Making a bootstrap see the offset charge of a loop of three Josephson junctions

Superconducting islands 1 and 2 and the ground, 0, are joined by the junctions 1–0 (area 0.75), 1–2 (flux phase π) and 2–0. A junction of the default area, 1, has capacitance C and Josephson energy 0.25, in units of e²/2C. A further capacitance C joins 1–2. H = 4(n − g)ᵀc⁻¹(n − g) + V, where c is the capacitance matrix in units of C, nⱼ = −i ∂/∂φⱼ counts Cooper pairs, with no cut-off, the offset charges are g = (0.5, 0.25), and
  V = −0.1875 cos φ₁ − 0.25 cos φ₂ + 0.25 cos(φ₁ − φ₂).
Bound the ground energy E₀.

Bounds, including those on the charging energy, ε and the shift, are rounded outwards (lower ones down, upper ones up). Gaps and percentages come from the printed numbers.

Here c = [2.75, −2; −2, 3], so the charging energy at g = 0 is (48n₁² + 64n₁n₂ + 44n₂²)/17. With the offsets it is (192n₁² + 256n₁n₂ + 176n₂² − 256n₁ − 216n₂ + 91)/68. With uⱼ = exp(iφⱼ), n − g has the same commutators as n, so squares alone can't prove more than the ground energy at g = 0. But charges are integers, which makes each of these products P nonnegative:
  n₁(n₁ − 1), n₂(n₂ − 1), (n₁ + n₂)(n₁ + n₂ − 1), (n₁ − n₂)(n₁ − n₂ − 1)

Subtracting
  1.1n₁(n₁ − 1) + 0.7(n₁ + n₂)(n₁ + n₂ − 1)
leaves the charging energy (348n₁² + 804n₁n₂ + 642n₂² − 668n₁ − 842n₂ + 455)/340, which is at least 0.3749 for all real n. Its offset can only raise the energy, so E₀ ≥ 0.3749 + min ε, where ε is the local energy of any exp F under (174n₁² + 402n₁n₂ + 321n₂²)/170 + V. Take
  F = 0.12 cos φ₁ + 0.12 cos φ₂ − 0.3 cos(φ₁ − φ₂)
  ∂₁F = −0.12 sin φ₁ + 0.3 sin(φ₁ − φ₂)
  ∂₂F = −0.12 sin φ₂ − 0.3 sin(φ₁ − φ₂)
  ε = (−38745 − 33375 cos φ₁ − 24760 cos φ₂ + 6264 cos 2φ₁ + 14472 cos(φ₁ + φ₂) + 58528 cos(φ₁ − φ₂) + 11556 cos 2φ₂ + 4860 cos(2φ₁ − φ₂) − 21600 cos(φ₁ − 2φ₂) + 20925 cos(2φ₁ − 2φ₂))/850000
A sum of squares proves ε ≥ −0.128, so E₀ ≥ 0.2469. On the charge states (0, 0), (0, 1), (1, −1), (1, 0), (2, −1),
  H = [91/68, −0.125, 0.125, −0.09375, 0; −0.125, 0.75, 0, 0.125, 0; 0.125, 0, 163/68, −0.125, −0.09375; −0.09375, 0.125, −0.125, 27/68, 0.125; 0, 0, −0.09375, 0.125, 227/68],
and the vector (0.05, −0.29, 0.06, 1, −0.04) gives E₀ ≤ 0.3439.

Level L imposes ⟨O†O⟩ ≥ 0 on products of up to L of V's exponentials, or up to L − 1 and one charge, and ⟨O†PO⟩ ≥ 0 on products of up to L − 1. The duals are checked exactly. The gap is the distance to the best upper bound, relative to the shift E₀(g) − E₀(0) ≈ 0.373.

L | free moments | lower bound without P | with P | gap | seconds
1 | 20 | −0.061 | 0.274 | 0.17 | 0.02
2 | 98 | −0.03390 | 0.33839 | 0.0010 | 0.3
3 | 248 | −0.03378730 | 0.33877141 | 1.9×10⁻⁶ | 8

A trial state with all |nⱼ| ≤ 15 gives E₀ ≤ 0.33877211. At g = 0, the last bound without P and a similar trial state put E₀(0) in [−0.03378730, −0.03378703], so the shift lies in [0.37255844, 0.37255941]. At level 2 the heaviest term with P is about 0.94 O†PO, with P = (n₁ + n₂)(n₁ + n₂ − 1) and O ≈ 1 − 0.1u₁u₂⁻¹ − 0.1u₁⁻¹u₂, rounded to tenths and without any smaller terms.

kept at level 2 (selected cases) | lower bound | part of the full gain
no P | −0.0339 | 0%
only ⟨P⟩ ≥ 0 | 0.3101 | 92.4%
only single islands' P | 0.2570 | 78.2%
only P = n₁(n₁ − 1) | 0.2557 | 77.8%
only P = n₂(n₂ − 1) | 0.0456 | 21.4%
only P = (n₁ + n₂)(n₁ + n₂ − 1) | 0.1058 | 37.5%
everything | 0.3383 | 100%

The last optimum without P has ⟨n⟩ = g, and its least ⟨P⟩ is ⟨n₁(n₁ − 1)⟩ = −0.24, which no integer charge allows.

As the first offset varies, with the products P shifted to follow it:

g₁ | E₀, from level 2 and a trial state
0 | [0.12349, 0.12370]
0.2 | [0.41093, 0.41123]
0.4 | [0.52956, 0.52993]
0.6 | [0.18991, 0.19030]
0.8 | [0.04832, 0.04856]